Does a stack of four dielectric layers reflect at every angle up to 90°?

An infinite stack of period 1 has thicknesses d = 0.2, 0.1, 0.4 and 0.3 and permittivities ε = 4, 5, 2 and 12.5. Let ν be the period over the vacuum wavelength, and λ = (2πν)². Light that has angle θ in vacuum obeys −(p u′)′ = λ w u, with p = 1 and w = ε − sin²θ for TE waves, or p = 1/ε and w = 1 − sin²θ/ε for TM waves. The first gap runs from ν₁ to ν₂. Is any frequency in it for both polarizations and all θ ≤ 90°?

Bounds are rounded outwards (lower ones down, upper ones up). Percentages come from the printed numbers.

As θ grows w falls, so by min–max every edge rises, and only ν₂ at 0° and ν₁ at 90° matter. At 0° the two polarizations have the same bands, so start there with TE. The edges are the two lowest antiperiodic eigenvalues λⱼ = 1/xⱼ, and by Hadamard's theorem the period's transfer matrix has (2 + tr T)/4 = Π(1 − λxⱼ). A layer with r = d/p, m = wd and φ² = λrm multiplies (u, pu′) by [[cos φ, r sin φ/φ], [−λm sin φ/φ, cos φ]]. The running product T is a power series with exact rational coefficients, shown here cut short and rounded:

through layer | r | m | T₁₁ | T₁₂ | T₂₁ | T₂₂
1 | 0.2 | 0.8 | 1 − 0.08λ + 0.0010667λ² | 0.2 − 0.0053333λ | −0.8λ + 0.021333λ² | 1 − 0.08λ + 0.0010667λ²
2 | 0.1 | 0.5 | 1 − 0.185λ + 0.0059708λ² | 0.3 − 0.019167λ | −1.3λ + 0.0855λ² | 1 − 0.205λ + 0.0066708λ²
3 | 0.4 | 0.8 | 1 − 0.865λ + 0.10177λ² | 0.7 − 0.1705λ | −2.1λ + 0.48417λ² | 1 − 0.605λ + 0.071871λ²
4 | 0.3 | 3.75 | 1 − 2.0575λ + 0.90444λ² | 1 − 0.802λ | −5.85λ + 5.6123λ² | 1 − 3.7925λ + 1.5965λ²

The full, unrounded product has
(2 + tr T)/4 ≈ 1 − 1.4625 λ + 0.6252307 λ² − 0.1061115 λ³ + 0.009616619 λ⁴ − 0.0005415757 λ⁵ + …

The xⱼ are the Green's operator's eigenvalues, all positive, and Newton's identities give its traces sₙ = Σ xⱼⁿ:
s₁ = Σr Σm/4 = 1×5.85/4 = 1.4625
s₂ ≈ 1.4625 s₁ − 0.6252307 × 2 ≈ 0.8884449
s₃ ≈ 1.4625 s₂ − 0.6252307 s₁ + 0.1061115 × 3 ≈ 0.7032853
s₄ ≈ 1.4625 s₃ − 0.6252307 s₂ + 0.1061115 s₁ − 0.009616619 × 4 ≈ 0.5897933
s₅ ≈ 1.4625 s₄ − 0.6252307 s₃ + 0.1061115 s₂ − 0.009616619 s₁ + 0.0005415757 × 5 ≈ 0.5057749

Since x₁ ≤ s₁, ν₁ ≥ 0.131 (Lyapunov, Krein). The ratio sₙ/sₙ₋₁ bounds x₁ from below, being a weighted mean of the xⱼ. Likewise the roots of (s₃ − xs₂)(s₅ − xs₄) = (s₄ − xs₃)² are Ritz values, and bound x₁ and x₂ from below. From these s₂ to s₅, x² − 1.17597x + 0.267039 ≈ 0, so x₁ ≥ 0.86849 and x₂ ≥ 0.307. Each leaves less of s₅ for the other: x₁⁵ + x₂⁵ ≤ s₅, with x₂ ≤ x₁, gives x₁ ≤ 0.87161 and x₂ ≤ 0.411. The exact traces confirm all four. Without rounding, in terms of ν = 1/(2π√x), and ending at other traces, against a true gap of about 0.09872 (uncertified, from the roots of 2 + tr T):

last trace | ν₁ | ν₂ | share of the gap proved
1 | ≥ 0.131 | ≥ 0.186 | none
2 | [0.163, 0.205] | ≥ 0.194 | none
3 | [0.168, 0.179] | ≥ 0.206 | 27.4%
4 | [0.1700, 0.1728] | [0.221, 0.419] | 48.8%
5 | [0.17047, 0.17078] | [0.248, 0.288] | 78.2%
6 | [0.170551, 0.170575] | [0.2639, 0.2721] | 94.5%
7 | [0.1705580, 0.1705598] | [0.2682, 0.2698] | 98.9%
8 | [0.1705585, 0.1705587] | [0.26908, 0.26937] | 99.8%
9 | [0.1705585, 0.1705586] | [0.269242, 0.269294] | 99.96%

For TM at 90°:

through layer | r | m | T₁₁ | T₁₂ | T₂₁ | T₂₂
1 | 0.8 | 0.15 | 1 − 0.06λ + 0.0006λ² | 0.8 − 0.016λ | −0.15λ + 0.003λ² | 1 − 0.06λ + 0.0006λ²
2 | 0.5 | 0.08 | 1 − 0.155λ + 0.0038667λ² | 1.3 − 0.065333λ | −0.23λ + 0.011333λ² | 1 − 0.144λ + 0.0035733λ²
3 | 0.8 | 0.2 | 1 − 0.419λ + 0.031307λ² | 2.1 − 0.30587λ | −0.43λ + 0.066067λ² | 1 − 0.484λ + 0.03616λ²
4 | 3.75 | 0.276 | 1 − 2.549λ + 0.81868λ² | 5.85 − 3.8545λ | −0.706λ + 0.45185λ² | 1 − 1.5811λ + 0.51566λ²

The full, unrounded product has
(2 + tr T)/4 ≈ 1 − 1.032525 λ + 0.3335861 λ² − 0.04301849 λ³ + 0.002966961 λ⁴ − 0.0001272201 λ⁵ + …

s₁ = Σr Σm/4 = 5.85×0.706/4 = 1.032525
s₂ ≈ 1.032525 s₁ − 0.3335861 × 2 ≈ 0.3989357
s₃ ≈ 1.032525 s₂ − 0.3335861 s₁ + 0.04301849 × 3 ≈ 0.1965306
s₄ ≈ 1.032525 s₃ − 0.3335861 s₂ + 0.04301849 s₁ − 0.002966961 × 4 ≈ 0.1023932
s₅ ≈ 1.032525 s₄ − 0.3335861 s₃ + 0.04301849 s₂ − 0.002966961 s₁ + 0.0001272201 × 5 ≈ 0.05489791

From these s₂ to s₅, x² − 0.799154x + 0.137027 ≈ 0, so x₁ ≥ 0.55002 and x₂ ≥ 0.249. Then x₁ ≤ 0.55768 and x₂ ≤ 0.341. The exact traces confirm all four. Without rounding, in terms of ν = 1/(2π√x), and ending at other traces, against a true gap of about 0.08021:

last trace | ν₁ | ν₂ | share of the gap proved
1 | ≥ 0.156 | ≥ 0.221 | none
2 | [0.200, 0.257] | ≥ 0.238 | none
3 | [0.208, 0.227] | ≥ 0.244 | 21.2%
4 | [0.2116, 0.2191] | [0.252, 0.514] | 41.0%
5 | [0.2131, 0.2146] | [0.272, 0.319] | 71.6%
6 | [0.21355, 0.21371] | [0.2886, 0.2974] | 93.4%
7 | [0.213605, 0.213618] | [0.2929, 0.2944] | 98.8%
8 | [0.2136090, 0.2136101] | [0.29367, 0.29391] | 99.8%
9 | [0.2136094, 0.2136096] | [0.293792, 0.293830] | 99.97%

So ν₁ at 90° lies in [0.2136094, 0.2136096] for TM, and nine traces likewise put it in [0.18111, 0.18112] for TE, against [0.269242, 0.269294] for ν₂ at 0°. Hence 0.2136096 < ν < 0.269242 is in the gap throughout, which is 56% of the gap proved at 0°.